Ising model on the square bilayer, with J₁, J₁′, J₂′, Y and h

The infinite square bilayer consists of the integer points (x, y, z) with z = 0 or 1, with metric R² = x² + y² + z². Each site has a spin σ = ±1, and H = Σ J σᵢσⱼ + Σ Y σᵢσⱼσₖσₗ − Σ h σᵢ, counting each pair once, with couplings labelled by symmetry class. Y acts on every image of the square (0,0,0), (1,0,0), (0,0,1), (1,0,1) (1 per site).

class | R² | example | pairs per site
1 | 1 | (0,0,0) to (1,0,0), Δz = 0 | 2
1′ | 1 | (0,0,0) to (0,0,1), Δz = ±1 | 1/2
2′ | 2 | (0,0,0) to (1,1,0), Δz = 0 | 2

Bound the ground-state energy per site, E₀, for (J₁, J₁′, J₂′, Y, h) = (5, −1, 4, −2, 18), (3, −2, 1, 1, 13) and (5, 3, 4, −1, 28).

With spatial averages M = ⟨σ⟩, C = ⟨σᵢσⱼ⟩ and U = ⟨σᵢσⱼσₖσₗ⟩, the energy per site is E = 2J₁C₁ + (1/2)J₁′C₁′ + 2J₂′C₂′ + YU − hM. An inequality that holds in every state of a small cluster can be averaged over all the cluster's symmetry images. That makes it a linear constraint on these moments in any configuration, periodic or not. Below, a, b, c, … are the values on a cluster's sites, in order, and brackets give the classes of their pairs. Each step adds a constraint that the last optimum violates, and minimizes E again. The steps were picked from a wider search, with the final certificate known.

For (5, −1, 4, −2, 18), E = −18M + 10C₁ − (1/2)C₁′ + 8C₂′ − 2U. Term by term, E ≥ −77/2 at the moments (M, C₁, C₁′, C₂′, U) = (1, −1, 1, −1, 1).
On the pair a (0,0,0), b (1,0,0) [in class 1], L₁ = ⟨(1−a)(1−b)⟩ = 1 − 2M + C₁ ≥ 0. It was −2 at the last optimum; now linear programming gives E ≥ −41/2 at (0, −1, 1, −1, 1).
On the right triangle a (0,0,0), b (1,0,0), c (0,1,0) [ab, ac in class 1; bc in 2′], ⟨(a+b+c)²⟩ = 3 + 4C₁ + 2C₂′ ≥ 1, as the sum is odd, so L₂ = 1 + 2C₁ + C₂′ ≥ 0. It was −2; now E ≥ −39/2 at (1/2, 0, 1, −1, 1).
On (0,0,0), (1,1,0) [in class 2′], L₃ = ⟨(1−a)(1−b)⟩ = 1 − 2M + C₂′ ≥ 0. It was −1; now E ≥ −29/2 at (1/3, −1/3, 1, −1/3, 1).
On the square a (0,0,0), b (1,0,0), c (0,1,0), d (1,1,0) [ab, ac, bd, cd in 1; ad, bc in 2′], ⟨(a+b+c+d−1)²⟩ = 5 − 8M + 8C₁ + 4C₂′ ≥ 1, so L₄ = 1 − 2M + 2C₁ + C₂′ ≥ 0. It was −2/3; now E ≥ −23/2 at (1/2, 0, 1, 0, 1).
The certificate is E + 23/2 = L₁ + (7/2)L₃ + (9/2)L₄ + (1/2)(1 − C₁′) + 2(1 − U), in which no term is negative. From above, a search of periodic cells suggests σ = −1 only at (0,0,0), (0,0,1), with periods (2,0,0), (0,2,0) (8-site cell). Per cell 8 of 16, 0 of 4 and 8 of 16 pairs are antiparallel, which matches the optimum, so E₀ = −23/2.
Relative to the ordering energy (a uniformly random configuration’s energy minus this one’s), 23/2, the gap went 235%, 78%, 70%, 26%, 0, and dropping one constraint reopens it to 8.7% (L₁), 61% (L₃) or 26% (L₄). For general couplings the multipliers are (h − 4J₂′)/2 on L₁, (4J₂′ + h − 4J₁)/4 on L₃, (4J₁ + 4J₂′ − h)/4 on L₄, −J₁′/2 on (1 − C₁′) and −Y on (1 − U). Varying h alone, the proof holds for 16 ≤ h ≤ 36. Below 16 the structure is beaten by σ = −1 only where y ≡ 0 mod 2 (4-site cell), with moments (0, 0, 1, −1, 1). Above 36 it is beaten by σ = +1 everywhere, with moments (1, 1, 1, 1, 1).

For (3, −2, 1, 1, 13), E = −13M + 6C₁ − C₁′ + 2C₂′ + U. With L₁ to L₄, E ≥ −17/2 at (1/2, 0, 1, 0, −1).
On the square a (0,0,0), b (1,0,0), c (0,0,1), d (1,0,1), add these lines, whose means follow the arrows:
  −(ac + bd) → −2C₁′
  abcd → U
Over 2⁴ states the least sum is −1, so L₅ = 1 − 2C₁′ + U ≥ 0. It was −2; now E ≥ −15/2 at (1/2, 0, 0, 0, −1).
The certificate is E + 15/2 = (9/2)L₁ + (5/4)L₃ + (3/4)L₄ + (1/2)L₅ + (1/2)(1 + U). Take σ = −1 only at (0,0,0), (1,1,1), with periods (2,0,0), (0,2,0) (8-site cell). Per cell 8 of 16, 2 of 4 and 8 of 16 pairs are antiparallel, which matches the optimum, so E₀ = −15/2.
Relative to the ordering energy, 15/2, the gap went 13%, 0, and dropping one constraint reopens it to 60% (L₁), 33% (L₃), 6.7% (L₄) or 13% (L₅). As C₁′ = −(1/2)L₅ + (1/2)(1 + U), any configuration within ε of E₀ has −ε ≤ C₁′ ≤ ε.

For (5, 3, 4, −1, 28), E = −28M + 10C₁ + (3/2)C₁′ + 8C₂′ − U. With L₁ to L₅, E ≥ −33/2 at (1/2, 0, −1, 0, 1).
On (0,0,0), (0,0,1) [in class 1′], L₆ = ⟨(1−a)(1−b)⟩ = 1 − 2M + C₁′ ≥ 0. It was −1; now E ≥ −15 at (1/2, 0, 0, 0, 1).
On a (0,0,0), b (1,0,0), c (0,1,0), d (0,0,1), e (1,0,1), add:
  −(c + d) − 2(a + b + e) → −8M
  ab + ac + de → 3C₁
  be → C₁′
  bc → C₂′
  ae − cd → 0, in a further class 2, with R² = 2
  −abde → −U
Over 2⁵ states the least sum is −4, so L₇ = 4 − 8M + 3C₁ + C₁′ + C₂′ − U ≥ 0. It was −1; now E ≥ −14 at (1/2, 0, 0, 0, 0).
The certificate is E + 14 = (5/2)L₁ + (19/4)L₃ + (9/4)L₄ + (1/2)L₆ + L₇. Take σ = −1 only at (0,0,0), (0,1,1), with periods (2,0,0), (0,2,0) (8-site cell). Per cell 8 of 16, 2 of 4 and 8 of 16 pairs are antiparallel, which matches the optimum, so E₀ = −14.
Relative to the ordering energy, 14, the gap went 18%, 7.1%, 0, and dropping one constraint reopens it to 4.5% (L₁), 43% (L₃), 11% (L₄), 3.6% (L₆) or 7.1% (L₇). The simpler choice of σ = −1 only where y + z ≡ 0 mod 2 (4-site cell) has moments (0, 0, −1, −1, 1), so the certificate's nonzero terms are L₁ = 1 and L₇ = 1, and it lies (5/2)·1 + 1 = 7/2 above the lower bound.

The searches whose results were kept took 0.7 s.